A Delsarte–Yudin test of the axes through a Reed–Solomon code of length 9 and dimension 2 over GF(8) as a ground state of 1/(r² + 1) on ℝP⁶²

N = 64 undirected axes in ℝ⁶³ act as classical particles. Two at an angle θ have the distance r = sin θ. The energy E sums 1/(r² + 1) over all 2016 pairs, and E₀ is its minimum. The candidate is the axes through the values of all polynomials of degree below 2 over GF(8) at 8 fixed points, followed by the coefficient of degree 1, with each symbol replaced by a vertex of a regular simplex in ℝ⁷ centred at 0 and the whole vector normalized.

Bounds are rounded outwards (lower ones down, upper ones up).

Words that differ in w places have the inner product 1 − (8/63)w. Any 2 symbols determine a word, so inclusion–exclusion counts its partners as 63 at w = 8. For axes these inner products are squared.

With t = cos²θ, a pair has f(t) = 1/(2 − t). The zonal polynomials of ℝP⁶² are P₁ = (63t − 1)/62, P₂ = (4355t² − 390t + 3)/3968, P₃ = (109411t³ − 23115t² + 1005t − 5)/87296, … Decimals are calculated from unrounded values, and then rounded.
t | partners n | f | P₁ | P₂ | P₃
1/3969 | 63 | 3969/7937 | −1/63 | 0.00073135 | −5.4393×10⁻⁵
So E/N = ½ Σ n f = 250047/15874. The candidate's structure factors S_k = 1 + Σ n P_k are S₁ = 0, S₂ = 261568/250047, S₃ = 0.99657, so it's a 1-design. Any configuration's S_k are sums of squares, and for h = Σ c_k P_k,
2E/N = 64c₀ − h(1) + Σ n (f − h) + Σ_(k≥1) c_k S_k.
A bound needs h ≤ f and c₁, c₂, … ≥ 0.

Equality needs h to touch f at the candidate's value of t, tangentially. That takes degree 1, which the design's strength covers. At t = 1/3969, f = 3969/7937 and f′ = 0.250063, so the tangent is h = 0.503969246 + 0.246093746 P₁. The slack f − h = (15752961/62995969)(t − 1/3969)²/(2 − t) is nonnegative on [0, 1).

Hence E₀/N ≥ (64c₀ − h(1))/2 ≈ (64 × 0.503969246 − 0.750062992)/2. Both slack sums vanish exactly on the candidate, so it is a ground state, and 15.751984 ≤ E₀/N ≤ 15.751985. Newton's products have no negative coefficient on P₁, P₂, …, so the proof works for every f with nonnegative derivatives: the candidate is universally optimal in Cohn and Kumar's sense.